Eight impenetrable particles of unequal masses

Point particles of masses 3, 3, 1, 3, 1, 3, 3 and 3 keep that order in a hard box of length 1. H = −Σ(1/mᵢ)∂ᵢ², and ψ vanishes at every contact, so this is a billiard in an 8-simplex. Bound its ground energy E, in units of π².

Bounds are rounded outwards (lower ones down, upper ones up). Percentages come from the printed bounds.

Equal masses m are free fermions with E = 204/m, and adding mass lowers E, so 68 ≤ E ≤ 204.

Let s₀, …, s₈ be the gaps. Their product φ is positive, and its local energy Hφ/φ, whose minimum is a lower bound (Barta), is 2/(3s₀s₁) + 2/(3s₁s₂) + 2/(s₂s₃) + 2/(3s₃s₄) + 2/(s₄s₅) + 2/(3s₅s₆) + 2/(3s₆s₇) + 2/(3s₇s₈). Apply AM–GM with the weights (6, 3, 8, 3, 8, 4, 4, 6)/42. The resulting monomial is least at s = (6, 9, 11, 11, 11, 12, 8, 10, 6)/84, so π²E ≥ 8×42³/(6¹²·8²⁴·9¹⁵·10¹⁰·11³³·12²⁰·18¹²)^(1/42), or E ≥ 58.94.

Dropping the kinetic energy of every (k + 1)-th particle turns it into a wall that may stand anywhere. A block between walls costs e/length², and by Hölder the blocks together cost at least (Σ∛e)³. Unequal blocks are triangles and tetrahedra, certified by finite elements. Their e and all cube roots are rounded down.

k | frozen particles | blocks' masses and e | cost
1 | 1, 3, 5, 7 | (3) 1/3; (3) 1/3; (3) 1/3; (3) 1/3 | (0.693 + 0.693 + 0.693 + 0.693)³ ≥ 21.30
1 | 2, 4, 6, 8 | (3) 1/3; (1) 1; (1) 1; (3) 1/3 | (0.693 + 1 + 1 + 0.693)³ ≥ 38.82
2 | 1, 4, 7 | (3, 1) 3.111; (1, 3) 3.111; (3) 1/3 | (1.459 + 1.459 + 0.693)³ ≥ 47.08
2 | 2, 5, 8 | (3) 1/3; (1, 3) 3.111; (3, 3) 5/3 | (0.693 + 1.459 + 1.185)³ ≥ 37.15
2 | 3, 6 | (3, 3) 5/3; (3, 1) 3.111; (3, 3) 5/3 | (1.185 + 1.459 + 1.185)³ ≥ 56.13
3 | 1, 5 | (3, 1, 3) 7.028; (3, 3, 3) 14/3 | (1.915 + 1.671)³ ≥ 46.11
3 | 2, 6 | (3) 1/3; (1, 3, 1) 10.83; (3, 3) 5/3 | (0.693 + 2.212 + 1.185)³ ≥ 68.41
3 | 3, 7 | (3, 3) 5/3; (3, 1, 3) 7.028; (3) 1/3 | (1.185 + 1.915 + 0.693)³ ≥ 54.56
3 | 4, 8 | (3, 3, 1) 7.330; (1, 3, 3) 7.330 | (1.942 + 1.942)³ ≥ 58.59

Each particle moves in k of its k + 1 rows, so E ≥ 21.30 + 38.82 ≥ 60.12, E ≥ (47.08 + 37.15 + 56.13)/2 ≥ 70.18 and E ≥ (46.11 + 68.41 + 54.56 + 58.59)/3 ≥ 75.89. From above, try Πsᵃ, with a power a for each gap.

gap | adjacent Σ1/m | a | Σ(1/m)/(2a − 1) | mean s
s₀ | 1/3 | 1 | 1/3 | 3/32.5 = 0.092
s₁ | 1/3 + 1/3 = 2/3 | 5/4 | 4/9 | 3.5/32.5 = 0.108
s₂ | 1/3 + 1 = 4/3 | 3/2 | 2/3 | 4/32.5 = 0.123
s₃ | 1 + 1/3 = 4/3 | 3/2 | 2/3 | 4/32.5 = 0.123
s₄ | 1/3 + 1 = 4/3 | 3/2 | 2/3 | 4/32.5 = 0.123
s₅ | 1 + 1/3 = 4/3 | 3/2 | 2/3 | 4/32.5 = 0.123
s₆ | 1/3 + 1/3 = 2/3 | 5/4 | 4/9 | 3.5/32.5 = 0.108
s₇ | 1/3 + 1/3 = 2/3 | 5/4 | 4/9 | 3.5/32.5 = 0.108
s₈ | 1/3 | 1 | 1/3 | 3/32.5 = 0.092

With Σ(2a + 1) = 32.5 and the fourth column's sum, Dirichlet's integral gives π²E ≤ 31.5×30.5×(14/3)/4. A polynomial factor improves on it:

degree | terms | E ≤ | excess over 75.89 | time
0 | 1 | 113.6 | 50% | 10 ms
1 | 9 | 111.9 | 47% | 8 ms
2 | 45 | 102.9 | 36% | 10 ms
3 | 165 | 100.2 | 32% | 0.1 s

So 75.89 ≤ E ≤ 100.2, where the lower bound is that of k = 3. The last trial state has the mean gaps (0.084, 0.104, 0.130, 0.131, 0.131, 0.130, 0.104, 0.103, 0.083).